Relaxation rate of a birth–death process with cooperatively repressed production

A count n = 0, 1, 2, … rises by one at rate b(n) = 100/(n² + 9) (cooperatively repressed production) and falls by one at rate d(n) = 0.5n + 2n²/(n² + 36) (decay + sigmoidal predation). Bound the generator's gap Δ, with no cut-off on n.

Bounds are rounded outwards (lower ones down, upper ones up), and the constant B in Hardy's inequality is rounded up. Percentages come from the printed bounds.

For any observable f, the differences f(n+1) − f(n) decay under a tridiagonal matrix whose row n is −d(n), a(n) = b(n) + d(n+1), −b(n+1). Constants drop out, so its lowest level is Δ. A positive trial vector with successive ratios v(n) gives Chen's Barta-type bound Δ ≥ inf κ(n), κ = a(n) − d(n)/v(n−1) − b(n+1)v(n).
With v = 1, κ = (n⁸ + 4n⁷ + 96n⁶ + 962n⁵ + 4709n⁴ + 40886n³ + 84494n² + 606168n + 399240)/[2(n² + 9)(n² + 2n + 37)(n² + 2n + 10)(n² + 36)], and runs 1.67, 2.95, 2.84, 2.27, 1.76, 1.40, …. Its infimum is the limit n → ∞, so Δ ≥ 1/2.
With v = 21/20, κ runs 1.17, 2.60, 2.62, 2.16, 1.74, 1.45, 1.26, 1.13, 1.06, 1.01, 0.989, 0.977, 0.974, 0.979, …. Its least value is at n = 12, so Δ ≥ 0.974.

From π(n+1)/π(n) = b(n)/d(n+1), the equilibrium π runs 0.00016, 0.0033, 0.027, 0.11, 0.23, 0.28, 0.21, 0.099, 0.032, 0.0075, …, with median 5. Hardy's inequality gives Δ ≥ 1/(4B), where B is the largest product of a tail's probability and the resistance Σ1/(πb) between it and the median. From the unrounded π, the largest on each side are 0.3731 × 1.073 for n ≤ 4 and 0.1397 × 3.391 for n ≥ 7. So Δ ≥ 1/(4 × 0.474) ≥ 0.527.

To force κ ≥ x, take p(n) = b(n+1)v(n) from the pivots p(n) = a(n) − x − b(n)d(n)/p(n−1). Long values of b, d and a are shown to five digits, but used unrounded:
n | b | d | a | p at x = 1.55, rounded down | at 1.56, up
0 | 100/9 | 0 | 7769/666 | 10.11 | 10.11
1 | 10 | 41/74 | 11.2 | 9.101 | 9.092
2 | 100/13 | 1.2 | 1247/130 | 7.028 | 7.018
3 | 50/9 | 1.9 | 956/117 | 5.119 | 5.107
4 | 4 | 34/13 | 893/122 | 3.726 | 3.712
5 | 50/17 | 405/122 | 118/17 | 2.77 | 2.751
6 | 20/9 | 4 | 6.8752 | 2.116 | 2.085
7 | 50/29 | 791/170 | 5078/725 | 1.662 | 1.597
8 | 100/73 | 5.28 | 7.2545 | 1.352 | 1.166
9 | 10/9 | 153/26 | 1160/153 | – | 0.4141
10 | 100/109 | 110/17 | 7.9588 | – | −7.936
As p(8) ≥ (6/5)b(9), continue with v = 6/5. Then κ(9 + j) − 1.55 is at least a ratio of polynomials with no negative coefficient, so Δ ≥ 1.55. The pivot −7.936 shows that a finite block has a level at or below 1.56, so Δ ≤ 1.56.

The same two tests, with x optimized:
pivots kept | tail v | Δ ≥ | Δ ≤ | width over the best upper bound | seconds
2 | 6/5 | 1.42 | 9.07 | 493% | 0.5
4 | 5/4 | 1.507 | 4.81 | 213% | 0.4
6 | 5/4 | 1.519 | 2.48 | 62% | 0.5
8 | 11/9 | 1.5486 | 1.71 | 10% | 0.5
10 | 6/5 | 1.55170 | 1.564 | 0.79% | 0.5
12 | 7/6 | 1.55202 | 1.55228 | 0.017% | 0.4
14 | 8/7 | 1.55202 | 1.55203 | <0.001% | 0.5

So 1.55202 ≤ Δ ≤ 1.55203, a width of under 0.001% of the upper bound. Hardy reaches 34% of that bound, and v = 21/20 reaches 63%. The test function n has ⟨b⟩/Var n ≈ 3.29/2.02, about 1.05 times that bound (uncertified).